Is there a gap in a weighted Fredkin chain?

Each site of an infinite chain has the states |u⟩, |d⟩, and H = Σhᵢ, where hᵢ acts on 3 consecutive sites as P₁ + 2P₂ + P₃, with orthogonal projectors on
P₁: |udu⟩ − |uud⟩
P₂: |dud⟩ − |udd⟩
P₃: |uuu⟩
Bound Δ, the infimum of the positive spectrum over all finite defects and domain walls between zero-energy states.

Lower bounds on the levels εₘ are rounded down.

The moves conserve the count N(d). Up to period 3, the repeating pattern on which no term acts is d.

On 4 sites, h₁+h₂ splits the strings on which it acts into connected classes:
uuuu: 2
uuud uudu uduu: [[3,−1,0], [−1,2,−1], [0,−1,1]]/2, characteristic polynomial (x − 1)(4x² − 8x + 1), eigenvalues (2 − √3)/2, 1, (2 + √3)/2
uudd udud: [[3,−3], [−3,3]]/2, eigenvalues 0, 3
uddu duud dudu: [[2,0,−2], [0,1,−1], [−2,−1,3]]/2, characteristic polynomial x(2x² − 6x + 3), eigenvalues 0, (3 − √3)/2, (3 + √3)/2
uddd dudd ddud: [[1,−1,0], [−1,2,−1], [0,−1,1]], eigenvalues 0, 1, 3
duuu: 1

On 5 sites, h₁+h₂+h₃ has these lowest classes:
uuuud uuudu uuduu uduuu: [[5,−1,0,0], [−1,4,−1,0], [0,−1,2,−1], [0,0,−1,3]]/2, characteristic polynomial (x − 2)(2x³ − 10x² + 14x − 5), eigenvalues 0.548, 1.60, 2, 2.85
uuudd uudud uuddu uduud ududu: [[5,−3,0,0,0], [−3,4,0,−1,0], [0,0,3,0,−3], [0,−1,0,2,−1], [0,0,−3,−1,4]]/2, characteristic polynomial 16x⁵ − 144x⁴ + 428x³ − 468x² + 165x − 9, eigenvalues 0.0663, 0.530, 1.26, 3.33, …
uuddd ududd uddud duudd dudud: [[3,−3,0,0,0], [−3,5,−2,0,0], [0,−2,4,0,−2], [0,0,0,3,−3], [0,0,−2,−3,5]]/2, characteristic polynomial x(2x² − 8x + 3)(2x² − 12x + 15), eigenvalues 0, (4 − √10)/2, (6 − √6)/2, (4 + √10)/2, (6 + √6)/2
udduu duuud duudu duduu: [[2,0,0,−2], [0,3,−1,0], [0,−1,2,−1], [−2,0,−1,3]]/2, characteristic polynomial 4x⁴ − 20x³ + 31x² − 15x + 1, eigenvalues 0.0789, 0.747, 1.75, 2.42
udddu duddu dduud ddudu: [[2,−2,0,0], [−2,4,0,−2], [0,0,1,−1], [0,−2,−1,3]]/2, characteristic polynomial x(2x³ − 10x² + 13x − 4), eigenvalues 0, 0.449, 1.43, 3.12

Lower bounds. Let εₘ be the least nonzero level of m consecutive terms with open ends. Terms more than 2 apart commute, so their products are ≥ 0, and ‖h‖ ≤ 2. Squaring the block and adding its translates, as Knabe did, then gives Δ ≥ (mεₘ − 2² × 2)/(m − 2), which no length below makes positive. A semidefinite program also looks for a γ for which H² − γH splits into positive m-term pieces and positive distant products, so Δ ≥ γ.
m | largest matrix | εₘ ≥ | in the class of | unknowns in the program | γ | seconds
3 | 5 | 0.0662 | uuudd | 15 | fails (≈ −1.4) | 0.02
4 | 9 | 0.0305 | uudddu | 60 | fails (≈ −0.40) | 0.02
5 | 14 | 0.0175 | uuddddu | 210 | fails (≈ −0.068) | 0.06
6 | 28 | 0.0114 | uudddddu | – | not run | 0.02
7 | 48 | 0.00798 | uuddddddu | – | not run | 0.03
8 | 90 | 0.00588 | uudddddddu | – | not run | 0.06
9 | 165 | 0.00450 | uuddddddddu | – | not run | 0.1

Upper bounds. H maps a finite defect in such patterns only to other shapes and positions of it, and any positive level among these is at least Δ (z is the Bloch phase per step, tried at ±1). A search of hundreds of defects for low levels gave this example:
- …ddd u ddd… only hops, in steps of 1. On it H = 2 − z − z⁻¹. Its rank is 0 at z = 1 but 1 at z = −1. So a band rises continuously from zero, as about 1.0 times the squared change in wave number.

Hence Δ = 0, and no block of any length could give a positive bound.